Stark shift of acetyl bromide at 10 kV/cm

Treat acetyl bromide (SMILES CC(=O)Br) as a rigid rotor with principal axes a, b and c, ignoring nuclear spin. Its calculated dipole (B3LYP/def2-SVPD) is 1.32 D along the a axis and 2.55 D along the b axis. With no angular momentum about the field, a state is a function of the field's direction n = (x, y, z) in the frame (a, b, c). In GHz, with its rounded rotational constants, a coupling of 0.5034 per D·kV/cm and L = −i n×∇ on the unit sphere,

H = 10.1 L_x² + 2.96 L_y² + 2.32 L_z² − 6.6x − 12.8y.

Bound its lowest eigenvalue E, and how well 10 kV/cm orients the dipole. All claims are about this model, not about experiment.

Bounds, including derived ones and any figure marked "at least", are rounded outwards (lower ones down, upper ones up), and the field term's minimum is rounded down. Gaps and percentages come from the printed bounds.

The field term alone gives E ≥ −14.4014. To use the kinetic energy, take Barta's bound E ≥ min Hψ/ψ with ψ = exp(k·n). The linear part of this local energy is (5.28k_x − 6.6)x + (12.42k_y − 12.8)y, when k_z = 0, and the rest is −10.1(n×k)_x² − 2.96(n×k)_y² − 2.32(n×k)_z². Cancelling the linear part, with k ≈ (1.25, 1.03, 0), proves E ≥ −15.4, worse than before. The better choice k = (0.5, 0.62, 0) has

Hψ/ψ ≈ −3.96x − 5.1y − 0.892x² + 1.438xy − 0.58y² − 4.622z².

Add 4.63(x² + y² + z² − 1), which is zero, and complete the squares:

3.738(x + 0.1924y − 0.5297)² + 3.912(y − 0.5545)² + 0.00756z² − 6.881.

Done in exact fractions, this gives E ≥ −6.89.

From above, k = (0.8, 0.82, 0) has |⟨n⟩| = coth 2|k| − 1/(2|k|) = 0.584220, with |k| = 1.14560, and energy (0.584220/1.14560)(2.64·0.8² + 6.21·0.82² − 6.6·0.8 − 12.8·0.82). Hence E ≤ −5.054.

For a convergent ladder, keep the spherical harmonics up to J, and within the rest replace the field term by its minimum, about −14.4014. That lowers H and leaves only shell J + 1 coupled; higher shells lie above 2.32(J + 2)(J + 3) − 14.4014. At J = 0 the coupled levels solve E = −6.6²/[3(−9.12 − E)] − 12.8²/[3(−1.98 − E)], the rest of shell 1 lies at −1.34, and the bound is the least of all these.

J | lower | Ritz (upper) | gap/|E| | time
0 | −12 | 0 | 234% | 5 ms
1 | −5.60 | −4.65 | 19% | 4 ms
2 | −5.139 | −5.114 | 0.49% | 5 ms
3 | −5.13095 | −5.13061 | 0.0066% | 6 ms
4 | −5.1308739 | −5.1308713 | 5.1×10⁻⁵% | 7 ms
5 | −5.1308735 | −5.1308734 | 1.9×10⁻⁶% | 8 ms

So the exponentials miss E by 34% from below and 1.5% from above, and the ladder passes them at J = 1 and J = 2. Second-order perturbation theory, −(6.6²/5.28 + 12.8²/12.42)/3 = −7.15, is too low by at least 2.0. Harmonic libration about the field, with quanta 8.174 and 15.74, gives half their sum less 14.4014, or −2.444, too high by at least 2.6. Taken alone, the dipole along a gives [−2.1458, −2.1457] and the dipole along b gives [−3.6893, −3.6892]; their sum is too low by at least 0.70.

E is concave in the field, and its slope against the relative field is −√(6.6² + 12.8²)⟨cos⟩, for the angle between dipole and field. At 9.9 and 10.1 kV/cm it is at least −5.04937 and −5.21271, against at most −5.13087 midway. So (−5.04937 + 5.13087)/0.01 ≤ √(6.6² + 12.8²)⟨cos⟩ ≤ (−5.13087 + 5.21271)/0.01, and for acetyl bromide ⟨cos⟩ lies in [0.5659, 0.5683]. The last Ritz state has ⟨n⟩ = (0.401, 0.431, 0), uncertified, for a dipole along (0.458, 0.889, 0). The next eigenvalue of this H, 5.28 above E without a field, lies in [3.496862, 3.496864] by the last row's matrices, which is 8.62773 to 8.62774 above it.

Gaps and ratios use the printed bounds unless stated. Intermediate decimals and uncertified values are each rounded from full precision, but the libration estimate uses the printed ones. The comparisons with E use the table's best bounds, which are tighter than the worked exponentials'.